Lehmann's bounds on two ¹A₁′ levels of two electrons on four charges 2/3 (centred triangle, R = 2.5 bohr)

Two electrons move in the continuum around fixed point charges: X(2), X(3) and X(4) form an equilateral triangle, at a distance R from X(1) at its centre, where R = 2.5. In atomic units Ĥ = h₁ + h₂ + 1/r₁₂, with h = −∇²/2 − (2/3)/r_X(1) − (2/3)/r_X(2) − (2/3)/r_X(3) − (2/3)/r_X(4). Energies omit the Coulomb energy among the centres, 3·(4/9)/2.5 + 3·(4/9)/4.33 ≈ 0.841. The point group is D3h, with X(1) at (0, 0, 0), X(2) at (2.50, 0, 0), X(3) at (−1.25, 2.17, 0) and X(4) at (−1.25, −2.17, 0). In the sector ¹A₁′ (totally symmetric), the levels are E₀ ≤ E₁ ≤ …, with each multiplet counted once. Enclose the lowest few together.

Energy bounds are rounded outwards (lower ones and ρ down, upper ones up), and certified gaps are rounded up. The height above E₀ and its percentage come from the printed bounds.

The states of h below −0.161 are counted by the eigenvalues above 1 of its Birman–Schwinger kernel. Expanding that in 1540 Sturmians, with a bound on the rest, shows that eigenvalue number 31 is at most 0.966, so there are only 30: 7×a₁′ + 6×e′ + 4×a₂″ + 3×e″ + a₂′. Gaussian orbitals |i⟩ approximate those, and 2×a₁′ + 2×e′ + e″ more allow for correlation. Bounds on their residuals prove h ≥ Σ eᵢ|i⟩⟨i| − 0.161(1 − P), where P projects on all 38. These are the main ones used below, with their radius about the centre of charge, their mean inverse distance from each kind of centre (which shows where they sit) and their e:

orbital | √⟨r²⟩ | ⟨1/r_X(1)⟩ | ⟨1/r_X(2)⟩ | e
1a₁′ | 2.03 | 0.76 | 0.41 | −1.0043
1e′ | 3.02 | 0.40 | 0.44 | −0.7104
2a₁′ | 3.93 | 0.49 | 0.32 | −0.5054
3a₁′ | 4.9 | 0.25 | 0.25 | −0.3616
4a₁′ | 7.3 | 0.23 | 0.19 | −0.2733
5a₁′ | 7.2 | 0.18 | 0.18 | −0.2373
6a₁′ | 9.2 | 0.14 | 0.14 | −0.2052

Without repulsion a configuration has its bare energy, the sum of its e. A state with an electron outside P is only known to lie above −1.0043 − 0.161 = −1.1653, a ceiling on every bound from these orbitals. Bazley's projection restores part of the repulsion: by Cauchy–Schwarz, 1/r₁₂ is at least the operator that is (Q r₁₂ Q)⁻¹ on a set Q of configurations and 0 elsewhere, so that replacement lowers every level.

Alone in Q, a configuration is lifted by 1/⟨r₁₂⟩, which is less than its true ⟨1/r₁₂⟩, while the others stay at their bare energies. The lowest few are:

sector | configuration | bare | ⟨r₁₂⟩ | bare + 1/⟨r₁₂⟩ | ⟨1/r₁₂⟩
¹A₁′ | (1a₁′)² | −1.0043 − 1.0043 = −2.0086 | 2.613 | −1.63 | 0.503
¹A₁′ | 1a₁′ 2a₁′ | −1.0043 − 0.5054 = −1.5097 | 3.915 | −1.25 | 0.399
¹A₁′ | (1e′)² | −0.7104 − 0.7104 = −1.4208 | 3.477 | −1.13 | 0.429
¹A₁′ | 1a₁′ 3a₁′ | −1.0043 − 0.3616 = −1.3659 | 4.955 | −1.16 | 0.250
¹A₁′ | 1a₁′ 4a₁′ | −1.0043 − 0.2733 = −1.2776 | 7.021 | −1.14 | 0.199
¹A₁′ | 1a₁′ 5a₁′ | −1.0043 − 0.2373 = −1.2416 | 6.948 | −1.10 | 0.178
¹A₁′ | 1a₁′ 6a₁′ | −1.0043 − 0.2052 = −1.2095 | 8.890 | −1.10 | 0.143

That projection supplies a ρ ≤ Eₙ. Take the lowest n Ritz functions ψ of K correlated Gaussians, with upper bounds λ and residuals r = (Ĥ − λ)ψ. If their matrix of (Ĥ − x)(Ĥ − ρ) has k negative eigenvalues, then at least k levels lie between x and ρ, so Eₙ₋ₖ > x. That is Lehmann's bound. Even with half its kinetic energy, h is certified to stay above −1.28. So with T the electrons' kinetic energy and any s > 0, Ĥ + c ≥ (T + s)/2 for c = 2.56 + s/2. Dividing the product by Ĥ + c gives a weighted bound, in which (ρ + c)μ takes the place of ‖r‖² when x is near λ, for a certified μ ≥ 2⟨r|(T + s)⁻¹|r⟩. For comparison, "one by one" estimates the gap from applying that to single functions from the top down, each taking as its ρ the better of the result for the level above and Bazley's bound on it.

¹A₁′ has 9·10/2 (a₁′⊗a₁′) + 8·9/2 (e′⊗e′) + 4·5/2 (a₂″⊗a₂″) + 4·5/2 (e″⊗e″) + 1·2/2 (a₂′⊗a₂′) = 102 configurations. With Q made from the lowest orbitals:

orbitals | size of Q | E₀ ≥ | E₁ ≥ | E₂ ≥
1 | 1 | −1.6259 | −1.5097 | −1.4208
3 | 2 | −1.6190 | −1.5097 | −1.3659
4 | 3 | −1.6174 | −1.5097 | −1.3659
5 | 5 | −1.6103 | −1.3659 | −1.2776
8 | 10 | −1.6098 | −1.2776 | −1.2416
13 | 16 | −1.6082 | −1.2776 | −1.2416
18 | 30 | −1.6070 | −1.2263 | −1.2095
30 | 66 | −1.6060 | −1.2252 | −1.1675
33 | 81 | −1.6042 | −1.2241 | −1.1672
38 | 102 | −1.6003 | −1.2192 | −1.1655

Take n = 2, ρ = −1.166, s = 0.5 and c = 2.81. In brackets is each Ritz value's gap to its weighted lower bound, with both rounded outwards:

K | λ₀ | λ₁ | seconds
4 | −1.561 (1.008) | −1.175 (0.587) | 0.4
8 | −1.583 (0.291) | −1.197 (0.452) | 0.9
16 | −1.589 (0.020) | −1.209 (0.207) | 2.4
32 | −1.5909 (0.0041) | −1.2116 (0.0385) | 5.0
64 | −1.59133 (0.00047) | −1.2121 (0.0061) | 17
128 | −1.591373 (0.000054) | −1.21218 (0.00064) | 63

At K = 128, the certified gaps compare with the estimates from the matrix's diagonal alone:

level | ‖r‖²/(ρ − λ) | unweighted gap | μ(ρ + c)/(ρ − λ) | weighted gap | one by one
E₀ | 0.00899/0.425373 ≈ 0.021 | 0.022 | 1.39×10⁻⁵·1.644/0.425373 ≈ 5.4×10⁻⁵ | 0.000054 | 5.9×10⁻⁵
E₁ | 0.00661/0.04618 ≈ 0.14 | 0.15 | 1.78×10⁻⁵·1.644/0.04618 ≈ 0.00063 | 0.00064 | 0.00063

level | leading configurations (uncertified) | best enclosure | height above E₀
E₀ | (1a₁′)² 87%, 1a₁′ 2a₁′ 7% | [−1.591427, −1.591373] | —
E₁ | 1a₁′ 2a₁′ 50%, 1a₁′ 4a₁′ 29% | [−1.21282, −1.21218] | [0.378553, 0.379247] (±0.092%)